# Superexchange as a rigorous lower bound: 5 electrons in 4 orbitals of the radical O[C]=CO with its O1–C2–C3–O4 dihedral at 130°

The radical C₂H₃O₂ (SMILES O[C]=CO, with its heavy atoms numbered from the left), turned about its C2–C3 bond so that the dihedral O1–C2–C3–O4 is 130° (from 173°). Bond lengths in Å: C2–C3 1.32. We keep 5 electrons in 4 atom-centred combinations of ROHF/6-31G orbitals of the doublet, and freeze the other 26. They are 1 = p(O1), 2 = p(C2), 3 = p(C3), 4 = sp(C2). Only the Coulomb integrals (pp|qq) and the larger exchange integrals (pq|pq) are kept, and the mean field of the others is included in h.

H = Σ h_pq E_pq + ½ Σ (pq|rs) (E_pq E_rs − δ_qr E_ps), where E_pq = a†_p↑ a_q↑ + a†_p↓ a_q↓. It is defined by these rounded integrals, in units of 10 millihartree, with h_pq = h_qp and (pq|rs) = (qp|rs) = (rs|pq). Any others are zero.
h11 = −219, h22 = −193, h33 = −146, h44 = −192, h12 = −13, h13 = 1, h14 = −1, h23 = −16, h24 = 4, h34 = −2
(11|11) = 79, (11|22) = 33, (11|33) = 21, (11|44) = 33, (22|22) = 63, (22|33) = 33, (22|44) = 52, (33|33) = 62, (33|44) = 31, (44|44) = 58
(24|24) = 4

Proved bounds are rounded outwards, and the gaps between them come from the printed numbers. Means, estimates and other approximate numbers below are rounded one at a time, so a list of them can miss its exact total in the last digit, and one that shows as zero may just be small. The bounds and gains that are used to compare choices come from unrounded coefficients, so a proof with rounded ones can differ from them. Choices that are combined are tuned again together, so their gains do not simply add.

The aim is to bound the lowest energy E of 5 electrons from below, starting from the limit of weak hopping. Write n_p = E_pp, T_pq = E_pq + E_qp and S_p for the spin in orbital p, with numbers in place of subscripts, as in T12.

## Charges, spins and hops

An exchange integral K = (pq|pq) contributes −2K S_p·S_q − ½ K n_p n_q, and also moves a pair between the occupations (n_p, n_q) = (2, 0) and (0, 2) with the amplitude K. Adding K to the energy of each of those two makes that pair hopping a square. Dropping these squares leaves
H ≥ D − 13 T12 + T13 − T14 − 16 T23 + 4 T24 − 2 T34 − 8 S2·S4,
where D depends only on the occupations. It is Σ h_pp n_p, plus (pp|pp) for each doubly occupied orbital, plus ((pp|qq) − ½ K) n_p n_q for each p < q, less K where they hold (2, 0) or (0, 2).

Writing the occupations of orbitals 1 to 4 in a row, D is lowest for 2111, where it is −602. If the hops t T_pq between two singly occupied orbitals lead to occupations that are higher by Δ and Δ′, second-order perturbation theory lowers their singlet by J ≈ 2t²/Δ + 2t²/Δ′. That is Anderson's superexchange, which is an estimate and not a bound.

| hop | t | rise in D | estimated J |
| --- | --- | --- | --- |
| T12 | −13 | 39 (to 1211) | none |
| T13 | 1 | 54 (to 1121) | none |
| T14 | −1 | 33 (to 1112) | none |
| T23 | −16 | 26 (to 2201), 33 (to 2021) | 35.21 |
| T24 | 4 | 10 (to 2210), 3 (to 2012) | 13.87 |
| T34 | −2 | 36 (to 2120), 22 (to 2102) | 0.59 |

## A trial state

H is small enough to diagonalize numerically, so we use the ground state to choose the total spin and up to six ways to pair the spins. Start from a spin state Φ with the occupations 2111, creating the electrons in the order of their orbitals. A bracket [pq] means that the spins of p and q are ↑↓ − ↓↑, and any other lone spin is up. Then mix in the hops, with amplitudes that are tuned between 0 and twice the estimate −t/Δ, and rounded:
Φ = 5[23] − [24]
X = 0.33 E21 − 0.04 E31 + 0.03 E41 + 0.45 E23 + 0.43 E32 − 0.23 E24 − 0.16 E42 + 0.05 E34 + 0.03 E43
ψ = (1 + X + X²/2) Φ
Summing exactly over its determinants gives, for the main couplings and hops,
⟨S2·S3⟩ ≈ −0.49, ⟨S2·S4⟩ ≈ 0.06
⟨T12⟩ ≈ 0.49, ⟨T23⟩ ≈ 1.72
The hops contribute −35.289 to its energy and the rest of H −591.696, both rounded up, so E ≤ −626.98.

## Completing the square on each hop

When orbitals p and q hold two electrons, T_pq connects only their singlet |s⟩ to |20⟩ and |02⟩, each with the amplitude √2. For any α, α′ > 0 take the vectors x = α|20⟩ + √2 t|s⟩ and y = α′|02⟩ + √2 t|s⟩. The nonnegative operator xx†/α + yy†/α′ is then that part of t T_pq, plus α|20⟩⟨20| + α′|02⟩⟨02| + J|s⟩⟨s|. When they hold one or three electrons, T_pq has the eigenvalues ±1, so t T_pq + |t| ≥ 0. Altogether,
t T_pq ≥ −F(n_p, n_q) − J |s⟩⟨s|, with J = 2t²/α + 2t²/α′,
where F(2, 0) = α, F(0, 2) = α′, F = |t| when n_p + n_q is odd, and F = 0 otherwise. On singly occupied orbitals |s⟩⟨s| = ¼ − S_p·S_q.

A larger α gives a smaller J, but it is taken from the energy of the ionic occupations, which mustn't sink below the rest. So α can be about Δ, less |t| for each other hop that the transfer leaves with an odd number of electrons, plus the spin energy that the transfer destroys. Occupations with two transfers limit the sum of two α, and at a fixed sum, Σ t²/α is least with each α in proportion to |t|. These values were tuned numerically, and each J is rounded up. To allow for rounding, the tuning for a proof keeps 1.5 millihartree to spare on all the occupations but those of Φ.

| hop | Σ of the sizes of the other hops at its ends | α | α′ | J |
| --- | --- | --- | --- | --- |
| T12 | 22 | 11 | 144 | 33.08 |
| T13 | 32 | 1.8 | 29 | 1.19 |
| T14 | 20 | 0.72 | 1 | 4.78 |
| T23 | 20 | 47 | 44 | 22.53 |
| T24 | 32 | 21 | 3.4 | 10.94 |
| T34 | 22 | 16 | 4.6 | 2.24 |

A hop that has an odd number of electrons in 2111 itself would lose a whole |t| there. But its two values of F need only have a product of at least t², so move most of the cost to the other side:
T12: F(1, 2) = 41 and F(2, 1) = 4.13
T13: F(1, 2) = 15 and F(2, 1) = 0.07
T14: F(1, 2) = 1.7 and F(2, 1) = 0.59

Now H is at least D − Σ F plus spin terms. These are −J/4 for each hop whose orbitals are both singly occupied, and the Heisenberg model
33.08 S1·S2 + 1.19 S1·S3 + 4.78 S1·S4 + 22.53 S2·S3 + 2.94 S2·S4 + 2.24 S3·S4

## Bounding the spins

In 2111 only orbitals 2, 3 and 4 have spins, so concentrate on the couplings among those, and bound each of the others by itself. Each S_p·S_q lies between −¾ and ¼, which gives about −20.78. But a spin can't satisfy all its couplings at once, so split the model into clusters and bound each whole. Three spins with the couplings a, b and c have their lowest doublet at −(a + b + c)/4 − ½ √(a² + b² + c² − ab − bc − ca), because adding (a + b + c)/4 leaves an operator whose square is constant on doublets.

- 22.53 S2·S3 + 2.94 S2·S4 + 2.24 S3·S4 has a, b, c = 22.53, 2.94, 2.24, so the lowest doublet is near −16.90 and the state with all spins up near 6.93. It is at least −16.91.

With −J/4 for each hop between lone spins, summed and rounded down, the spin terms in 2111 are at least −16.91 − 8.93 = −25.84.

## Checking the occupations

An empty or doubly occupied orbital has no spin, so it drops out of its clusters, and what is left of each is bounded in the same way, rounding down. What remains is a classical problem: to find the lowest total among the 16 ways to occupy the orbitals. The closest contenders are these.

| occupations | D − D(2111) | Σ F | spin terms, at least | total |
| --- | --- | --- | --- | --- |
| 2111 | 0 | 4.79 | −25.84 | −30.63 |
| 2012 | 3 | 32.47 | 0 | −29.47 |
| 2210 | 10 | 39.79 | 0 | −29.79 |
| 2201 | 26 | 55.39 | 0 | −29.39 |
| 1112 | 33 | 7.7 | −56.81 | −31.51 |
| 2021 | 33 | 61.59 | 0 | −28.59 |
| 1211 | 39 | 61 | −8.23 | −30.23 |
| 1202 | 66 | 95.3 | 0 | −29.3 |
| 0212 | 135 | 164 | 0 | −29 |
| 0221 | 151 | 180 | 0 | −29 |

The other 6 have totals of at least −28. Hence E ≥ −602 − 31.51 = −633.51.

The lower bound is at most 6.53 below the upper bound. Evaluating each nonnegative part in ψ shows where that slack lies.

| part | slack |
| --- | --- |
| the squares for T12 | 0.26 |
| the squares for T23 | 0.28 |
| the squares for the weaker hops | 3.62 |
| the squares for pair hopping | 0.05 |
| the bounds on the spin terms | 0.63 |
| occupations whose total isn't the lowest | 1.69 |

## Letting α depend on the other orbitals

A transfer can cost much less once other electrons have moved, and a single α has to respect the cheapest case. The least rise in D for each of the main hops between lone spins, first from 2111 and then from any occupations with one electron at each of its ends, is: T23, 26 and 22; T24, 3 and 1; T34, 22 and 22.

The other orbitals' occupations commute with T_pq, so its squares may depend on them. When they differ from those in 2111, use other values β and β′ in place of α and α′. The singlet then costs 2t²/β + 2t²/β′, and any excess over J, rounded up, becomes F(1, 1).

With everything optimized again and nothing rounded, the bound would be about −632.03 without any β. From there, using β for one hop would gain (computed, not proved): T23, 0.16; T24, 0.03; T34, 0.18. Doing it for all of these would gain 0.23. That is too little of the gap of 6.53 to be worth a second proof.

## Result

So −633.51 ≤ E ≤ −626.98 is proved for this Hamiltonian. The window is 6.53 wide (about 65 millihartree). Diagonalizing in floating point gives E ≈ −627.06, which isn't part of the proof.

# The same method for 5 electrons in 4 orbitals of the radical O[C]=CO with its O1–C2–C3–O4 dihedral at 92°

The radical C₂H₃O₂ (SMILES O[C]=CO, with its heavy atoms numbered from the left), turned about its C2–C3 bond so that the dihedral O1–C2–C3–O4 is 92° (from 173°). Bond lengths in Å: C2–C3 1.32. We keep 5 electrons in 4 atom-centred combinations of ROHF/6-31G orbitals of the doublet, and freeze the other 26. They are 1 = p(O1), 2 = sp(C2), 3 = p(C3), 4 = p(C2). Only the Coulomb integrals (pp|qq) and the larger exchange integrals (pq|pq) are kept, and the mean field of the others is included in h.

H = Σ h_pq E_pq + ½ Σ (pq|rs) (E_pq E_rs − δ_qr E_ps), where E_pq = a†_p↑ a_q↑ + a†_p↓ a_q↓. It is defined by these rounded integrals, in units of 10 millihartree, with h_pq = h_qp and (pq|rs) = (qp|rs) = (rs|pq). Any others are zero.
h11 = −219, h22 = −194, h33 = −144, h44 = −188, h12 = 10, h13 = 1, h14 = −8, h23 = 15, h24 = −2, h34 = −2
(11|11) = 79, (11|22) = 32, (11|33) = 21, (11|44) = 33, (22|22) = 64, (22|33) = 33, (22|44) = 51, (33|33) = 61, (33|44) = 32, (44|44) = 54
(24|24) = 4

The aim is to bound the lowest energy E of 5 electrons from below, starting from the limit of weak hopping.

## Charges, spins and hops

An exchange integral K = (pq|pq) contributes −2K S_p·S_q − ½ K n_p n_q, and also moves a pair between the occupations (n_p, n_q) = (2, 0) and (0, 2) with the amplitude K. Adding K to the energy of each of those two makes that pair hopping a square. Dropping these squares leaves
H ≥ D + 10 T12 + T13 − 8 T14 + 15 T23 − 2 T24 − 2 T34 − 8 S2·S4,
where D depends only on the occupations. It is Σ h_pp n_p, plus (pp|pp) for each doubly occupied orbital, plus ((pp|qq) − ½ K) n_p n_q for each p < q, less K where they hold (2, 0) or (0, 2).

Writing the occupations of orbitals 1 to 4 in a row, D is lowest for 2111, where it is −599.

| hop | t | rise in D | estimated J |
| --- | --- | --- | --- |
| T12 | 10 | 38 (to 1211) | none |
| T13 | 1 | 57 (to 1121) | none |
| T14 | −8 | 34 (to 1112) | none |
| T23 | 15 | 20 (to 2201), 39 (to 2021) | 34.04 |
| T24 | −2 | 4 (to 2210), 8 (to 2012) | 3.00 |
| T34 | −2 | 33 (to 2120), 18 (to 2102) | 0.69 |

## A trial state

H is small enough to diagonalize numerically, so we use the ground state to choose the total spin and up to six ways to pair the spins. Start from a spin state Φ with the occupations 2111, creating the electrons in the order of their orbitals. A bracket [pq] means that the spins of p and q are ↑↓ − ↓↑, and any other lone spin is up. Then mix in the hops, with amplitudes that are tuned between 0 and twice the estimate −t/Δ, and rounded:
Φ = 5[23] − [24]
X = −0.27 E21 − 0.04 E31 + 0.25 E41 − 0.48 E23 − 0.34 E32 + 0.3 E24 + 0.16 E42 + 0.06 E34 + 0.07 E43
ψ = (1 + X + X²/2) Φ
Summing exactly over its determinants gives, for the main couplings and hops,
⟨S2·S3⟩ ≈ −0.50, ⟨S2·S4⟩ ≈ 0.07
⟨T12⟩ ≈ −0.38, ⟨T14⟩ ≈ 0.40, ⟨T23⟩ ≈ −1.70
The hops contribute −33.4035 to its energy and the rest of H −589.2266, both rounded up, so E ≤ −622.63.

## Completing the square on each hop

These values were tuned numerically, and each J is rounded up.

| hop | Σ of the sizes of the other hops at its ends | α | α′ | J |
| --- | --- | --- | --- | --- |
| T12 | 26 | 11 | 119 | 19.87 |
| T13 | 35 | 1.2 | 52 | 1.71 |
| T14 | 15 | 7.8 | 27 | 21.16 |
| T23 | 15 | 40 | 49 | 20.44 |
| T24 | 35 | 8.3 | 7.6 | 2.02 |
| T34 | 26 | 33 | 4.6 | 1.99 |

A hop that has an odd number of electrons in 2111 itself would lose a whole |t| there. But its two values of F need only have a product of at least t², so move most of the cost to the other side:
T12: F(1, 2) = 25 and F(2, 1) = 4
T13: F(1, 2) = 7.4 and F(2, 1) = 0.14
T14: F(1, 2) = 17 and F(2, 1) = 3.77

Now H is at least D − Σ F plus spin terms. These are −J/4 for each hop whose orbitals are both singly occupied, and the Heisenberg model
19.87 S1·S2 + 1.71 S1·S3 + 21.16 S1·S4 + 20.44 S2·S3 − 5.98 S2·S4 + 1.99 S3·S4

## Bounding the spins

In 2111 only orbitals 2, 3 and 4 have spins, so concentrate on the couplings among those, and bound each of the others by itself. Each S_p·S_q lies between −¾ and ¼, which gives about −18.32. But a spin can't satisfy all its couplings at once, so split the model into clusters and bound each whole.

- 20.44 S2·S3 − 5.98 S2·S4 + 1.99 S3·S4 has a, b, c = 20.44, −5.98, 1.99, so the lowest doublet is near −15.85 and the state with all spins up near 4.11. It is at least −15.85.

With −J/4 for each hop between lone spins, summed and rounded down, the spin terms in 2111 are at least −15.85 − 6.12 = −21.97.

## Checking the occupations

What remains is a classical problem: to find the lowest total among the 16 ways to occupy the orbitals. The closest contenders are these.

| occupations | D − D(2111) | Σ F | spin terms, at least | total |
| --- | --- | --- | --- | --- |
| 2111 | 0 | 7.91 | −21.97 | −29.88 |
| 2210 | 4 | 33.24 | 0 | −29.24 |
| 2201 | 20 | 48.97 | 0 | −28.97 |
| 2120 | 33 | 61.8 | 0 | −28.8 |
| 1112 | 34 | 21 | −42.04 | −29.04 |
| 1211 | 38 | 42 | −24.88 | −28.88 |
| 2021 | 39 | 67.77 | 0 | −28.77 |
| 1022 | 63 | 91 | 0 | −28 |
| 0212 | 135 | 164 | 0 | −29 |
| 0221 | 154 | 183 | 0 | −29 |

The other 6 have totals of at least −27.74. Hence E ≥ −599 − 29.88 = −628.88.

The lower bound is at most 6.25 below the upper bound.

| part | slack |
| --- | --- |
| the squares for T12 | 1.16 |
| the squares for T14 | 1.21 |
| the squares for T23 | 0.29 |
| the squares for the weaker hops | 1.86 |
| the squares for pair hopping | 0.08 |
| the bounds on the spin terms | 1.08 |
| occupations whose total isn't the lowest | 0.57 |

## Letting α depend on the other orbitals

The least rise in D for each of the main hops between lone spins, first from 2111 and then from any occupations with one electron at each of its ends, is: T23, 20 and 20; T24, 4 and 4; T34, 18 and 18.

The other orbitals' occupations commute with T_pq, so its squares may depend on them. When they differ from those in 2111, use other values β and β′ in place of α and α′.

With everything optimized again and nothing rounded, the bound would be about −628.35 without any β. From there, using β for one hop would gain (computed, not proved): T23, 0.28; T24, 0.06; T34, 0.49. Doing it for all of these would gain 0.66. That is too little of the gap of 6.25 to be worth a second proof.

## Result

So −628.88 ≤ E ≤ −622.63 is proved for this Hamiltonian. The window is 6.25 wide (about 63 millihartree). Diagonalizing in floating point gives E ≈ −622.79, which isn't part of the proof.